Is there a gap in a qubit chain with the moves 010 ↔ 100 and 011 ↔ 101?

Each site of an infinite chain has the states |0⟩, |1⟩, and H = Σhᵢ, where hᵢ acts on 3 consecutive sites as P₁ + P₂, with orthogonal projectors on
P₁: 2|010⟩ − |100⟩
P₂: |011⟩ − 3|101⟩
Bound Δ, the infimum of the positive spectrum over all finite defects and domain walls between zero-energy states.

All bounds are rounded outwards (lower ones down, upper ones up). The percentage width comes from the printed bounds, as does the percentage after “at least”, which is rounded down.

The moves conserve the count N(1). Up to period 3, the repeating patterns on which no term acts are 0 and 1.

Upper bounds. H maps a finite defect in such patterns only to other shapes and positions of it, and any positive level among these is at least Δ (z is the Bloch phase per step, tried at ±1). A search of hundreds of defects for low levels gave these examples:
- …111 0 111… only hops, in steps of 1. On it 10H = 10 − 3z − 3z⁻¹. At z = 1 this is 2/5.
- …000 1 000… only hops, in steps of 1. On it 5H = 5 − 2z − 2z⁻¹. At z = 1 this is 1/5.
- …000 111… reaches more than 1000 shapes. Keeping 3, 10, 40, 200, 1000 of them, always adding the narrowest neighbour (widths up to 3, 5, 7, 9, 11), and minimizing ⟨H²⟩/⟨H⟩, which ignores zero modes, gives Δ ≤ 0.129, 0.0443, 0.0386, 0.0384, 0.0383.

On 4 sites, h₁+h₂ splits the strings on which it acts into connected classes:
0010 0100 1000: [[4,−2,0], [−2,5,−2], [0,−2,1]]/5, eigenvalues 0, 3/5, 7/5
0011 0101 1001 (and 1 more with this spectrum): [[1,−3,0], [−3,17,−4], [0,−4,2]]/10, characteristic polynomial x(25x² − 50x + 7), eigenvalues 0, (5 − 3√2)/5, (5 + 3√2)/5
0111 1011 1101: [[1,−3,0], [−3,10,−3], [0,−3,9]]/10, eigenvalues 0, 7/10, 13/10

On 5 sites, h₁+h₂+h₃ has these lowest classes:
00010 00100 01000 10000: [[4,−2,0,0], [−2,5,−2,0], [0,−2,5,−2], [0,0,−2,1]]/5, characteristic polynomial x(x − 1)(25x² − 50x + 17), eigenvalues 0, (5 − 2√2)/5, 1, (5 + 2√2)/5
00011 00101 01001 10001: [[1,−3,0,0], [−3,17,−4,0], [0,−4,10,−4], [0,0,−4,2]]/10, characteristic polynomial x(x − 1)(25x² − 50x + 3), eigenvalues 0, (5 − √22)/5, 1, (5 + √22)/5
00110 01010 01100 10010 10100 11000: [[1,−3,0,0,0,0], [−3,25,−4,−4,0,0], [0,−4,3,0,−3,0], [0,−4,0,10,−4,0], [0,0,−3,−4,19,−4], [0,0,0,0,−4,2]]/10, characteristic polynomial 3125x⁶ − 18750x⁵ + 36500x⁴ − 25500x³ + 5680x² − 376x + 5, eigenvalues 0.0176, 0.0830, 0.227, 0.836, …
00111 01011 01101 10011 10101 11001: [[1,−3,0,0,0,0], [−3,18,−3,−4,0,0], [0,−3,10,0,−3,0], [0,−4,0,3,−3,0], [0,0,−3,−3,26,−4], [0,0,0,0,−4,2]]/10, eigenvalues 0.00735, 0.113, 0.219, 0.899, …
01110 10110 11010 11100: [[1,−3,0,0], [−3,10,−3,0], [0,−3,17,−4], [0,0,−4,2]]/10, eigenvalues 0, 1/10, 1, 19/10

Lower bounds. Let εₘ be the least nonzero level of m consecutive terms with open ends. Terms more than 2 apart commute, so their products are ≥ 0, and ‖h‖ ≤ 1. Squaring the block and adding its translates, as Knabe did, then gives Δ ≥ (mεₘ − 2²)/(m − 2), which no length below makes positive. More flexibly, a semidefinite program makes Σᵢⱼhᵢhⱼ/(m − |i − j|) − γΣhᵢ/m + Y⊗1 − 1⊗Y ≥ 0 on the block, where Y acts on the excited states of m − 1 terms, within each class of strings that they connect. Over all translates Y cancels and only distant products are missing, so H² ≥ γH and Δ ≥ γ.
m | largest matrix | εₘ ≥ | in the class of | unknowns in Y | γ | seconds
3 | 6 | 0.00735 | 00111 | 12 | fails (≈ −1.1) | 0.02
4 | 10 | 0.00848 | 001111 | 66 | 0.0135 | 0.06
5 | 20 | 0.00860 | 0011111 | 260 | 0.0322 | 0.1
6 | 35 | 0.00861 | 00111111 | 960 | 0.0358 | 0.7
7 | 70 | 0.00862 | 001111111 | 3528 | 0.0372 | 12
8 | 126 | 0.00862 | 0011111111 | – | not run | 0.08
9 | 252 | 0.00862 | 00111111111 | – | not run | 0.2

What mattered at m = 6. Each version of that inequality is limited by a worst block state (uncertified), whose products at distance 0, 1, … add up to about the best γ, in units of its energy. With Y = 0 it has 40, 8, 44, 7, 1, <1% of its energy on successive terms, whereas Y forces equal shares.
version | % of its energy in the leading parts of h | products by distance | γ
Y = 0 | P₂: 94, P₁: 6 | 1.000, −0.097, −1.362, 0.010, 0.001, ≈0 | none
no products beyond distance 2 | P₁: 64, P₂: 36 | 1.0000, −0.9004, −0.0801 | 0.0194
full | P₁: 62, P₂: 38 | 1.0000, −0.9416, −0.0277, 0.0040, 0.0008, 0.0003 | 0.0358

So 0.0372 ≤ Δ ≤ 0.0383, a width of 2.9% of the upper bound. The level ε₉ ≤ 0.00863, with 39, 11, 44, 5, 1, <1, ≈0, ≈0, ≈0% of its energy on successive terms, lies at least 76% below Δ: the ends put it inside the bulk gap.